The ground-state spin of Fe₁₃ as a 13-site fragment of the face-centred cubic lattice

All 13 sites are Fe³⁺ (s = 5/2). H = Σ J Sᵢ·Sⱼ over 24 bonds (model values, cm⁻¹):
J = 30 on 1–2, 1–5, 1–7, 2–5, 2–7, 2–8, 2–9, 3–6, 3–8, 4–9, 4–10, 5–7, 5–8, 5–11, 6–8, 7–9, 7–11, 8–9, 8–11, 9–10, 9–11, 11–12, 11–13, 12–13
Without diagonalizing, which total spin from 1/2 to 65/2 has the least energy E(S)? M is the total Sᶻ.

Bounds are rounded outwards (lower ones down, upper ones up). Differences and the percentage come from the printed bounds.

Lieb–Mattis fails on the loop 1–2–5–1, with its 3 antiferromagnetic bonds. A best collinear state turns 2, 3, 4, 5, 11 down and frustrates 1–7, 2–5, 5–11, 6–8, 7–9, 8–9, 9–10, 12–13, for an energy −4500 + 2×1500 = −1500 and |M| = 15/2. Others tie with it at |M| = 5/2. A matrix-product state certifies E(1/2) ≤ −2454.3. Any sector with a lower bound above that is out.

Split H − 75M into solvable pieces, whose minima add up to a lower bound. S(A) sums the spins on the sites A. M′ is a piece's own M:
  15 S(2,8,9)² is least at spin 1/2: 15×0.75 = 11.25; likewise S(5,8,11)² and S(7,9,11)²
  15 S(3,6,8)² − 75M′ is least at spin 3/2: 15×3.75 − 75×(3/2) = −56.25; likewise S(4,9,10)² and S(11,12,13)²
  15 S(1,2,5,7)² − 75M′ is least at spin 2: 15×6 − 75×2 = −60
The pieces' fields total 75 on every site. Subtract the squares' s(s+1) terms, 2887.5. The sum is 3×11.25 − 3×56.25 − 60 − 2887.5 = −3082.5, so at M = S, E(S) ≥ −3082.5 + 75S. That reaches −2454.3 at S ≈ 8.38, and excludes S ≥ 17/2.

A moment bound minimizes ⟨H⟩ requiring only ⟨O†O⟩ ≥ 0 for spin polynomials O of a given degree (at degree 3, scalars and vectors on connected sites), and that S² acts as S(S+1) in the moments used. Optimality adds two facts about a sector's lowest state: ⟨[H, Sᵢ·Sⱼ×Sₖ]⟩ = 0, and ⟨[O, [H, O]]⟩ ≥ 0 for O = Σ c Sᵢ·Sⱼ. Certified bounds on E(S) (costs are for S = 1/2), with a dash where one wasn't run:
S | multiplets | degree 1 (13 moments, <0.1 s) ≥ | degree 2 (274, 0.2 s) ≥ | + optimality (274, 0.4 s) ≥ | + degree 3 (1339, 4 s) ≥ | trial ≤
1/2 | 2.1×10⁷ | −2884.2 | −2500.5 | −2495.2 | −2470.3 | −2454.3
3/2 | 4.0×10⁷ | −2873.1 | −2489.4 | −2484.2 | −2459.6 | −2439.6
5/2 | 5.6×10⁷ | −2854.5 | −2470.5 | −2465.4 | −2440.7 | –
7/2 | 6.9×10⁷ | −2828.4 | −2443.7 | – | – | –
9/2 | 7.7×10⁷ | −2794.7 | −2409.0 | – | – | –
11/2 | 8.1×10⁷ | −2753.4 | −2366.2 | – | – | –
13/2 | 8.0×10⁷ | −2704.7 | −2315.3 | – | – | –
15/2 | 7.6×10⁷ | −2648.5 | −2256.3 | – | – | –
The spins not listed are already excluded.

Degree 1 removes none; degree 2 removes S = 7/2 to 15/2; optimality removes none; degree 3 removes S = 5/2. E(1/2) is enclosed to 16 cm⁻¹ (0.65% of 2454.3). The bounds don't decide between S = 1/2 and 3/2. The trial energy for S = 3/2 is 14.7 cm⁻¹ above that for 1/2, and E(3/2) is enclosed to 20. The collinear 5/2 and 15/2 are ruled out.

Uncertified, symmetrized ⟨Sᵢ·Sⱼ⟩ at S = 1/2 in the last relaxation (trial state in brackets), for one bond of each symmetry class: −2.90 (−2.68) on 1–2, −2.32 (−2.51) on 2–5, −3.65 (−3.58) on 2–8, −5.47 (−5.75) on 3–6, −3.22 (−3.05) on 3–8, −3.02 (−3.08) on 8–9.